Two qubits with Heisenberg exchange, and one mode with longitudinal coupling

With Pauli matrices X, Y, Z and an untruncated oscillator a, in units of a's quantum,
H = 0.5Z₁ + Z₂ + X₁X₂ + Y₁Y₂ + Z₁Z₂ + a†a + 0.6(Z₁ − Z₂)(a + a†).
Bound the ground energy E from below, by sums of squares and by constraints on the ground state's moments.

Bounds are rounded outwards (lower ones down, upper ones up). Gaps and percentages come from the printed numbers, unless stated otherwise.

H is real and commutes with Z₁Z₂. A Ritz state with up to 12 quanta gives E ≤ −3.61683550, which is S ≈ 0.555 below the uncoupled level at −3.062. Dropping the square A†A with A = 0.6(Z₁ − Z₂) + a leaves −0.72 + 0.5Z₁ + Z₂ + X₁X₂ + Y₁Y₂ + 1.72Z₁Z₂, so E ≥ −4.5016, a gap of 1.6 S.

Any other squares A†A may be dropped too, if what remains acts on the qubits alone. Letting A combine a, a† and qubit operators of the same symmetry gives −3.6874, closing 92% of that gap. Further terms in A, the best pair first, with the runners-up in brackets:
Z₁a and Z₁a†: −3.6285, 99% closed (in their place, the pair with Z₂a would reach about −3.6285 and that with X₁X₂a −3.6487).
X₁X₂a and X₁X₂a†: −3.6199, 99.7% closed (in their place, the pair with iX₁Y₂a would reach about −3.6199 and that with iY₁X₂a −3.6199).

Pruned and rounded, such a certificate is H = R + Σ Qᵢⱼvᵢ†vⱼ, with Q positive semidefinite and given by its lower triangle:
v = (1, Z₁, Z₂, Y₁Y₂, Z₁Z₂, a, a†, Z₁a, Z₁a†),
Q = [0.608; 0.105, 0.231; 0.132, 0.216, 0.231; 0.5, −0.026, 0.026, 0.662; −0.162, 0.132, 0.105, −0.5, 0.608; 0.278, 0.004, −0.004, 0.343, −0.278, 0.281; −0.263, 0.01, −0.01, −0.343, 0.263, −0.198, 0.183; 0.302, 0.003, −0.003, 0.379, −0.302, 0.197, −0.197, 0.314; 0.284, −0.018, 0.018, 0.379, −0.284, 0.197, −0.197, 0.198, 0.222].
Expanding reproduces H's terms with oscillators, here up to adjoints:
Z₁a: 0.302 + 0.284 + 0.004 + 0.01 = 0.6
Z₂a: −0.004 − 0.01 − 0.302 − 0.284 = −0.6
a†a: 0.281 + 0.183 + 0.314 + 0.222 = 1
a: 0.278 − 0.263 + 0.003 − 0.018 = 0
iX₁Y₂a: 0.379 − 0.379 = 0
Y₁Y₂a: 0.343 − 0.343 = 0
Z₁Z₂a: −0.003 + 0.018 − 0.278 + 0.263 = 0
a²: −0.198 + 0.198 = 0
Z₁a²: 0.197 − 0.197 = 0
Z₁a†a: 2·0.197 − 2·0.197 = 0
What remains is R = −2.745 + 0.474Z₁ + 0.472Z₂ + 0.892Z₁Z₂, whose lowest eigenvalue gives E ≥ −3.639. This short version closes 97% of the first gap.

Allowing every A that is linear in the oscillator is the same as minimizing ⟨H⟩ over moments of degree 2 with all ⟨A†A⟩ ≥ 0, and gives −3.6199. An eigenstate also has ⟨[H, O]⟩ = 0, which that optimum violates. Of the most violated cases, these four gain most, with shares from unrounded bounds:
[H, X₁X₂a] = −0.6i(X₁Y₂ − Y₁X₂) − X₁X₂a + 2iX₁Y₂a + iY₁X₂a − 1.2i(X₁Y₂a² + X₁Y₂a†a − Y₁X₂a² − Y₁X₂a†a) has the mean −0.064. Imposed alone, it closes 18% of what is left.
[H, Y₁Y₂a] = −0.6i(X₁Y₂ − Y₁X₂) − iX₁Y₂a − 2iY₁X₂a − Y₁Y₂a − 1.2i(X₁Y₂a² + X₁Y₂a†a − Y₁X₂a² − Y₁X₂a†a) has the mean −0.064. Imposed alone, it closes 18% of what is left.
[H, Z₂a²] = 1.2a − 1.2Z₁Z₂a − 2Z₂a² − 2i(X₁Y₂a² − Y₁X₂a²) has the mean −0.11. Imposed alone, it closes 17% of what is left.
[H, Z₁a²] = −1.2a + 1.2Z₁Z₂a − 2Z₁a² + 2i(X₁Y₂a² − Y₁X₂a²) has the mean 0.11. Imposed alone, it closes 17% of what is left.
A ground state has ⟨O†[H, O]⟩ ≥ 0 as well, since O cannot lower its energy. One case limits the fourth moment:
O = a²: ⟨1.2(Z₁a†²a − Z₂a†²a) + 2a†²a²⟩ ≤ 0.

In the table O runs over the products whose commutator fits the degree, and ⟨Oᵢ†[H, Oⱼ]⟩ is a positive matrix.
constraints | moments | lower bound | gap/S | time
degree 2: squares | 27 | −3.6199 | 0.0055 | 20 ms
and [H, O] | 27 | −3.61768 | 0.0015 | 20 ms
and O†[H, O] | 27 | −3.61768 | 0.0015 | 40 ms
degree 4: squares alone | 65 | −3.6199 | 0.0055 | 50 ms
and O†[H, O] for O = a² | 65 | −3.61743 | 0.0011 | 40 ms
and [H, O] | 65 | −3.61706 | 4.0e-4 | 30 ms
and O†[H, O] | 65 | −3.61683601* | 9.2e-7 | 0.1 s
*Proved, but the solver was too inaccurate to tell whether these constraints give more.
Squares of degree 4 alone gain nothing, as their quartic terms cannot cancel. The solver's residuals are bounded with the ground state's ‖aᵏψ‖ ≤ 1.2ᵏ, which follows from taking those powers for O. Maximizing ⟨H⟩ under the last row's constraints gives E ≤ −3.6168350 with no trial state.

With ⟨H⟩ held below the Ritz bound, the sixth row encloses these moments of the equal mixture of ground states:
moment | first row's optimum (uncertified) | proved
⟨Z₁⟩ | 0.669 | [0.686, 0.688]
⟨Z₂⟩ | −0.669 | [−0.688, −0.686]
⟨X₁X₂⟩ | −0.653 | [−0.6522, −0.6515]
⟨Y₁Y₂⟩ | −0.653 | [−0.6522, −0.6515]
⟨Z₁Z₂⟩ | −1.000 | [−1.0000, −0.9998]
⟨Z₁a⟩ | −0.715 | [−0.716, −0.714]
⟨Z₂a⟩ | 0.715 | [0.714, 0.716]
⟨a²⟩ | 0.858 | [0.857, 0.859]
⟨a†a⟩ | 0.738 | [0.745, 0.748]